A local average in the three-state Potts ferromagnet in a field on the NbO net

The infinite NbO net has sites A, B and C in each cell (x,y,z). The bonds are A–B, A–B(−1,−1,0), A–C, A–C(−1,0,−1), B–C(0,1,0), B–C(0,0,−1) and their translates, where a bare letter means cell 0. Each site has a colour a, b or c. δᵢⱼ is 1 for equal colours, uᵢ is 1 for colour a, and both are otherwise 0. The Boltzmann weight has a factor (3/2)^δᵢⱼ for each bond and (3/4)^uᵢ for each site. Bound ⟨uᵢ⟩ on site C, averaged over the lattice's symmetries, in any periodic Gibbs state.

Bounds are rounded outwards (lower ones down, upper ones up), and the gaps between them come from the printed numbers.

Averaging over lattice symmetries and exchanging b and c keeps a state Gibbs. In a Gibbs state any finite set of free sites has Boltzmann probabilities given its boundary (the Dobrushin–Lanford–Ruelle equations), but the boundary's distribution is unknown. So any quantity's average lies between its least and greatest conditional mean, and terms that average to zero by symmetry may be added to it first. The tables give these conditional means, with one boundary state for each distinct row of means, and in each ⟨X⟩ is the wanted average.

Let site 0 = A be free, with the boundary 1 = B, 2 = B(−1,−1,0), 3 = C, 4 = C(−1,0,−1). Take X = u₀ and Y = (u₁ + u₂ + u₃ + u₄)/4. By symmetry ⟨X⟩ = ⟨Y⟩.
boundary | odds a:b:c | X | Y | X + (3/5)(X − Y) | X + (20/19)(X − Y)
aaaa | 243:64:64 | 243/371 | 1 | 0.448 | 0.292
aaab | 81:48:32 | 81/161 | 3/4 | 0.355 | 0.243
aabb | 27:36:16 | 27/79 | 1/2 | 0.247 | 0.175
aabc | 9:8:8 | 9/25 | 1/2 | 0.276 | 0.213
abbb | 9:27:8 | 9/44 | 1/4 | 0.177 | 0.157
abbc | 3:6:4 | 3/13 | 1/4 | 0.219 | 0.211
bbbb | 12:81:16 | 12/109 | 0 | 96/545 | 0.226
bbbc | 2:9:4 | 2/15 | 0 | 0.213 | 0.274
bbcc | 1:3:3 | 1/7 | 0 | 0.229 | 39/133
X + (3/5)(X − Y) is least at bbbb, so ⟨X⟩ ≥ 96/545. X + (20/19)(X − Y) is greatest at bbcc, so ⟨X⟩ ≤ 39/133.

Let sites 0 = B(−1,−1,0) and 1 = A be free, with the boundary 2 = A(−1,−1,0), 3 = C(−1,0,0), 4 = C(−1,−1,−1), 5 = B, 6 = C, 7 = C(−1,0,−1). Take X = (u₀ + u₁)/2, Y = (u₂ + u₃ + u₄ + u₅ + u₆ + u₇)/6, V = δ₀₁ and W = (δ₀₂ + δ₀₃ + δ₀₄ + δ₁₅ + δ₁₆ + δ₁₇)/6. By symmetry ⟨X⟩ = ⟨Y⟩ and ⟨V⟩ = ⟨W⟩.
boundary | X | Y | V | W | X + (3/8)(X − Y) − (1/4)(V − W) | X + (19/25)(X − Y) + (6/37)(V − W)
aaaaaa | 0.59320 | 1 | 0.50982 | 0.59320 | 0.461 | 0.271
aaaaab | 0.5035 | 5/6 | 0.4543 | 0.4869 | 0.388 | 0.248
aaaabb | 0.4158 | 2/3 | 0.3999 | 0.4857 | 0.343 | 0.211
aaaabc | 0.4253 | 2/3 | 0.4058 | 0.4411 | 0.344 | 0.236
aaabbb | 0.3465 | 1/2 | 0.3570 | 0.5862 | 0.346 | 0.193
aaabbc | 0.35941 | 1/2 | 0.36497 | 0.48250 | 0.336 | 0.234
aabaab | 0.4125 | 2/3 | 0.4443 | 0.3949 | 0.305 | 0.227
aabaac | 0.415 | 2/3 | 0.429 | 0.391 | 0.311 | 0.230
aababb | 0.326 | 1/2 | 0.439 | 0.410 | 0.254 | 0.198
aababc | 0.3376 | 1/2 | 0.4216 | 0.3585 | 0.261 | 0.224
aabacc | 0.33087 | 1/2 | 0.40070 | 0.39987 | 0.267 | 0.202
aabbbb | 0.2598 | 1/3 | 7/16 | 0.5225 | 0.253 | 0.190
aabbbc | 256/935 | 1/3 | 393/935 | 7/17 | 0.249 | 0.230
aabbcc | 256/927 | 1/3 | 41/103 | 0.4052 | 0.257 | 0.232
aabccc | 0.2661 | 1/3 | 0.3755 | 0.5059 | 0.273 | 0.194
abbabb | 237/973 | 1/3 | 67/139 | 431/973 | 0.200 | 0.182
abbabc | 231/901 | 1/3 | 393/901 | 0.381 | 0.214 | 0.207
abbacc | 0.2522 | 1/3 | 0.3927 | 0.4161 | 0.228 | 0.187
abbbbb | 211/1158 | 1/6 | 302/579 | 329/579 | 925/4632 | 0.186
abbbbc | 98/499 | 1/6 | 237/499 | 447/998 | 0.201 | 0.223
abbbcc | 98/489 | 1/6 | 69/163 | 0.431 | 0.215 | 0.225
abbccc | 0.1928 | 1/6 | 0.3782 | 0.5253 | 0.239 | 0.189
abcabc | 75/283 | 1/3 | 123/283 | 1/3 | 0.214 | 0.230
abcbbb | 0.1953 | 1/6 | 237/530 | 0.4978 | 0.219 | 0.209
abcbbc | 32/155 | 1/6 | 69/155 | 121/310 | 0.208 | 0.246
bbbbbb | 16/127 | 0 | 0.593 | 0.702 | 0.200 | 0.204
bbbbbc | 83/595 | 0 | 309/595 | 0.574 | 0.205 | 0.237
bbbbcc | 83/576 | 0 | 7/16 | 473/864 | 0.226 | 0.236
bbbccc | 0.1379 | 0 | 0.3666 | 243/383 | 0.257 | 0.199
bbcbbc | 13/86 | 0 | 21/43 | 59/129 | 0.200 | 0.271
bbcbcc | 13/85 | 0 | 39/85 | 38/85 | 0.207 | 0.2711
X + (3/8)(X − Y) − (1/4)(V − W) is least at abbbbb, so ⟨X⟩ ≥ 925/4632. X + (19/25)(X − Y) + (6/37)(V − W) is greatest at bbcbcc, so ⟨X⟩ ≤ 0.2711.

Using every such identity gives a linear program for the boundary states' probabilities. Each row below adds one set of free sites, which replaces any that it contains. Gaps are relative to |⟨uᵢ⟩ − 1/3|, the distance from random states, which is 0.107 at the last row's midpoint.
region added | unknowns | ⟨uᵢ⟩ ≥ | ⟨uᵢ⟩ ≤ | gap | time
each single site | 13 | 0.176 | 0.293 | 109% | <0.01 s
B(−1,−1,0), A | 91 | 0.214 | 0.242 | 26% | 0.02 s
A, B, A(1,1,0) | 664 | 0.218 | 0.238 | 19% | 0.6 s
C(−1,−1,−1), B(−1,−1,0), A | 1,617 | 0.2221 | 0.2309 | 8.2% | 5 s

In row 2, the range is [0.125, 0.594] from one region and its own symmetries alone, [0.191, 0.274] with identities between single sites and [0.211, 0.242] with those between pairs. The largest shifts, in total variation, that each neighbour alone can cause in a site's distribution sum to as much as 4×6/35 ≈ 0.686, so Dobrushin's criterion proves the Gibbs state unique. With the weight (3/2)^(δᵢⱼ) changed to w^(δᵢⱼ), row 2 gives [0.261, 0.263] at w = 8/7, [0.250, 0.255] at w = 5/4, [0.102, 0.257] at w = 2 and [0.014, 0.917] at w = 3.